Building the Kantorovich potential of three electrons on 8 sites of a triangular lattice

A finite lattice model has three electrons, at most one per site. Along two unit vectors at 60°, the sites are A (0,0), B (1,0), C (2,0), D (3,0), E (1,1), F (2,1), G (3,1), H (2,2):

  A B C D
     E F G
        H

The Coulomb pair energy 120/r is rounded to w = 120, 69, 60, 45, 40, 35, 33 at squared distances r² = 1, 3, 4, 7, 9, 12, 13. The mean occupations are ρ = A 0.3, B 0.3, C 0.3, D 0.3, E 0.45, F 0.4, G 0.4, H 0.55. A plan is a mixture of configurations (lists of occupied sites) with these means, and V is the least mean repulsion of any plan. No quantum state with these occupations has less.

The pair energies are
    B   C   D   E   F   G   H
A 120  60  40  69  45  33  35
B     120  60 120  69  45  45
C         120 120 120  69  60
D              69 120 120  69
E                 120  60  69
F                     120 120
G                         120

Given any potential u on the sites, call a configuration's repulsion minus its sum of u its net energy. If c is the lowest of the 56 net energies, averaging gives V ≥ c + Σ u_i ρ_i. Start from u = 0. The lowest configuration is ADH, so V ≥ c = 40 + 35 + 69 = 144.

If every lowest configuration has at most k electrons in a set S, but ρ(S) > k, raising u on S by δ gains δ(ρ(S) − k), until a fuller configuration ties. Each step scans many sets for an S with a large gain. It lists the configurations that are lowest, then one that ties with them soonest and its present net energy.
1. S = CDEFGH has ρ = 2.4 but gets 2 from ADH. DEH has 3 there, at 207, so δ = 63. Now u = (0, 0, 63, 63, 63, 63, 63, 63), c = 18, V ≥ 169.2.
2. S = F has ρ = 0.4 but gets none from ADH, DEH. AFG has 1 there, at 198 − 63 − 63 = 72, so δ = 54. Now u = (0, 0, 63, 63, 63, 117, 63, 63), c = 18, V ≥ 190.8.
3. S = BCEFGH has ρ = 2.4 but gets at most 2 from ADH, AFG, DEH. BFG has 3 there, at 234 − 117 − 63 = 54, so δ = 36. Now u = (0, 36, 99, 63, 99, 153, 99, 99), c = −54, V ≥ 205.2.
4. S = ABCD has ρ = 1.2 but gets 1 from AFG, BFG, BFH, DEH. ACH has 2 there, at 155 − 99 − 99 = −43, so δ = 11. Now u = (11, 47, 110, 74, 99, 153, 99, 99), c = −65, V ≥ 207.4.
5. S = ABE has ρ = 1.05 but gets 1 from ACH, AFG, BFG, BFH, DEH. AEG has 2 there, at 162 − 11 − 99 − 99 = −47, so δ = 18. Now u = (29, 65, 110, 74, 117, 153, 99, 99), c = −83, V ≥ 208.3.
6. S = CEF has ρ = 1.15 but gets 1 from ACH, AEG, AFG, BFG, BFH, DEH. CEG has 2 there, at 249 − 110 − 117 − 99 = −77, so δ = 6. Now u = (29, 65, 116, 74, 123, 159, 99, 99), c = −89, V ≥ 209.2.
7. S = ABCDEF has ρ = 2.05 but gets 2 from ACH, AEG, AFG, BFG, BFH, CEG, CEH, DEH. ACF has 3 there, at 225 − 29 − 116 − 159 = −79, so δ = 10. Now u = (39, 75, 126, 84, 133, 169, 99, 99), c = −109, V ≥ 209.7.

The lowest configurations can now be mixed into ρ, and such a plan attains the bound:
probability | configuration | repulsion | sum of u
0.3 | DEH | 69 + 69 + 69 = 207 | 316
0.2 | BFG | 69 + 45 + 120 = 234 | 343
0.15 | ACH | 60 + 35 + 60 = 155 | 264
0.1 | BFH | 69 + 45 + 120 = 234 | 343
0.1 | CEG | 120 + 69 + 60 = 249 | 358
0.05 | ACF | 60 + 45 + 120 = 225 | 334
0.05 | AEG | 69 + 33 + 60 = 162 | 271
0.05 | AFG | 45 + 33 + 120 = 198 | 307
Hence V = 0.3·207 + 0.2·234 + 0.15·155 + 0.1·234 + 0.1·249 + 0.05·225 + 0.05·162 + 0.05·198 = 209.7, which is 118.61 below the mean field, Σ_{i<j} w_ij ρ_i ρ_j ≈ 328.31. Relative to that 118.61, the gap was 55% initially, 16% after step 2, 1.9% after step 4 and 0.42% after step 6.

A state with this density exceeds V by its mean net energy above c. The next configurations are AEF (2 above), AFH (2 above), ACG (7 above), EFG (8 above), AEH (11 above) and CFH (15 above). So any state with this density, quantum or classical, whose repulsion is at most 209.9 has at least 90% of its probability on the nine lowest ones.